Weighted Anderson clusters for the spin-(½, 3/2) Heisenberg dimerized J₁–J₂ chain

Each cell n ∈ ℤ has spins aₙ and bₙ of lengths ½ and 3/2 (ħ = 1), and

H = Σₙ [−aₙ·bₙ + 1.5 bₙ·aₙ₊₁ + aₙ·aₙ₊₁ + bₙ·bₙ₊₁].

Bound the ground-state energy per cell, e, by sharing each coupling among its copies in a finite cluster, equally and then optimally.

Gaps and percentage ranges come from the printed, rounded bounds, and the ranges are rounded outwards (lower ends down, upper ends up).

If the translates of K add up to H, then e is at least K's lowest level. All bounds are verified and rounded outwards. On the consecutive sites a₁, b₁, a₂, b₂ (written a₁…b₂), equal shares give

K = −(1/2) (a₁·b₁ + a₂·b₂) + (3/2) b₁·a₂ + a₁·a₂ + b₁·b₂.

For total spin 0, with a₁ + b₁ of length 1 or 2, the matrix is [[−17/16, −√15/16], [−√15/16, −99/16]]. The sectors of K begin at −(29 + 2√106)/8 ≈ −6.199 for total spin 0 (2 multiplets), −5.593 for 1 (4), −3.972 for 2 (4), −1.220 for 3 (3) and 2.875 for 4 (1). So e ≥ −6.199.

On b₁…b₃, equal shares give

K = −(1/2) (a₂·b₂ + a₃·b₃) + (3/4) (b₁·a₂ + b₂·a₃) + a₂·a₃ + (1/2) (b₁·b₂ + b₂·b₃).

The lowest sectors of K begin at −4.548 for total spin ½ (8 multiplets), −5.500 for 3/2 (13), −4.226 for 5/2 (12) and −2.422 for 7/2 (8). So e ≥ −5.500.

The lowest multiplet has ⟨b₁·a₂⟩ = −1.08 and ⟨b₂·a₃⟩ = −1.00; ⟨b₁·b₂⟩ = −2.844 and ⟨b₂·b₃⟩ = −2.863. To first order, moving part of a positive coupling to a copy with a higher mean raises the level. Optimizing and rounding gives

K = 0.7 a₂·b₂ − 1.7 a₃·b₃ + 0.3 b₁·a₂ + 1.2 b₂·a₃ + a₂·a₃ + 0.6 b₁·b₂ + 0.4 b₂·b₃.

The lowest sectors of K begin at −4.505 for total spin ½, −5.4695 for 3/2, −5.444 for 5/2 and −3.344 for 7/2. So e ≥ −5.470. This cluster's −5.469 in the table below uses the shares before rounding.

Matrix-product states of bond dimension χ give e ≤ −4.968 (χ = 2), −5.129 (χ = 4), −5.197 (χ = 8), −5.211 (χ = 16), −5.216 (χ = 32) and −5.217 (χ = 48). For 7 of the 12 clusters tried, picked by their results, the table has the lower bound with equal shares, that level's total spin, and the bound with optimized shares. A gap is the distance to −5.217 as a fraction of |e| ≈ 5.217.

cluster | spins | states | equal shares | total spin | gap | optimized | gap | time
a₁…b₂ | 4 | 64 | −6.199 | 0 | 19% | −6.199 | 19% | 0.01 s
b₁…b₃ | 5 | 256 | −5.500 | 3/2 | 5.4% | −5.469 | 4.8% | 0.04 s
a₁…b₃ | 6 | 512 | −5.429 | 2 | 4.1% | −5.416 | 3.8% | 0.08 s
b₁…b₄ | 7 | 2048 | −5.487 | ½ | 5.2% | −5.406 | 3.6% | 0.2 s
b₁…a₅ | 8 | 4096 | −5.521 | 0 | 5.8% | −5.402 | 3.5% | 0.8 s
a₁…a₅ | 9 | 8192 | −5.447 | ½ | 4.4% | −5.370 | 2.9% | 1 s
b₁…b₅ | 9 | 16384 | −5.369 | 3/2 | 2.9% | −5.312 | 1.8% | 2 s

So −5.312 ≤ e ≤ −5.217. The lower bound comes from the row b₁…b₅, whose shares are listed below. The cluster a₁…a₅, which cuts b₀·a₁, a₀·a₁, b₀·b₁ on the left and a₅·b₅, a₅·a₆, b₄·b₅ on the right, leaves an optimized gap of 0.153, which is 1.6 times the 0.095 of b₁…b₅, which cuts a₁·b₁, a₁·a₂, b₀·b₁ on the left and b₅·a₆, a₅·a₆, b₅·b₆ on the right. On b₁…b₄ optimizing gains 0.081. With the rest kept equal, reweighting aₙ·bₙ alone recovers 7% of the unrounded gain; bₙ·aₙ₊₁ alone, 38%; aₙ·aₙ₊₁ and bₙ·bₙ₊₁ alone, 57% (separate gains need not add up).

On b₁…b₅, the rounded shares below, listed from left to right, prove e ≥ −5.312. At the optimum, some state of the lowest level gives all copies of a term one mean. The means are uncertified.

term | copies' means at equal shares | new shares | common mean at the optimum | trial state
aₙ·bₙ | 0.72, 0.71, 0.71, 0.74 | 0.03, −0.68, −0.35, 0 | 0.720 | 0.711
bₙ·aₙ₊₁ | −1.14, −1.01, −1.02, −1.04 | 0.06, 0.55, 0.59, 0.3 | −1.049 | −1.048
aₙ·aₙ₊₁ | −0.30, −0.30, −0.32 | 0.35, 0.42, 0.23 | −0.301 | −0.290
bₙ·bₙ₊₁ | −2.93, −2.60, −2.58, −2.95 | 0.17, 0.3, 0.35, 0.18 | −2.717 | −2.644

The classical energy is −4.375, so fluctuations deepen it by 19.2 to 21.5%. Linear spin-wave theory gives −5.1589, above [−5.312, −5.217].

With coupling J on aₙ·aₙ₊₁ and bₙ·bₙ₊₁, the cluster b₁…b₃ has these rounded best shares. The upper bounds use χ ≤ 16.

J | equal-share bound | shares of aₙ·bₙ | bₙ·aₙ₊₁ | bₙ·bₙ₊₁ | e ≥ | e ≤
0.25 | −3.179 | −0.14, −0.86 | 0.3, 1.2 | 0.18, 0.07 | −3.173 | −3.082
0.5 | −3.931 | 0.35, −1.35 | 0.15, 1.35 | 0.35, 0.15 | −3.917 | −3.774
1.5 | −7.134 | 1, −2 | 0.4, 1.1 | 0.8, 0.7 | −7.097 | −6.695
2 | −8.817 | 1.25, −2.25 | 0.5, 1 | 1, 1 | −8.784 | −8.210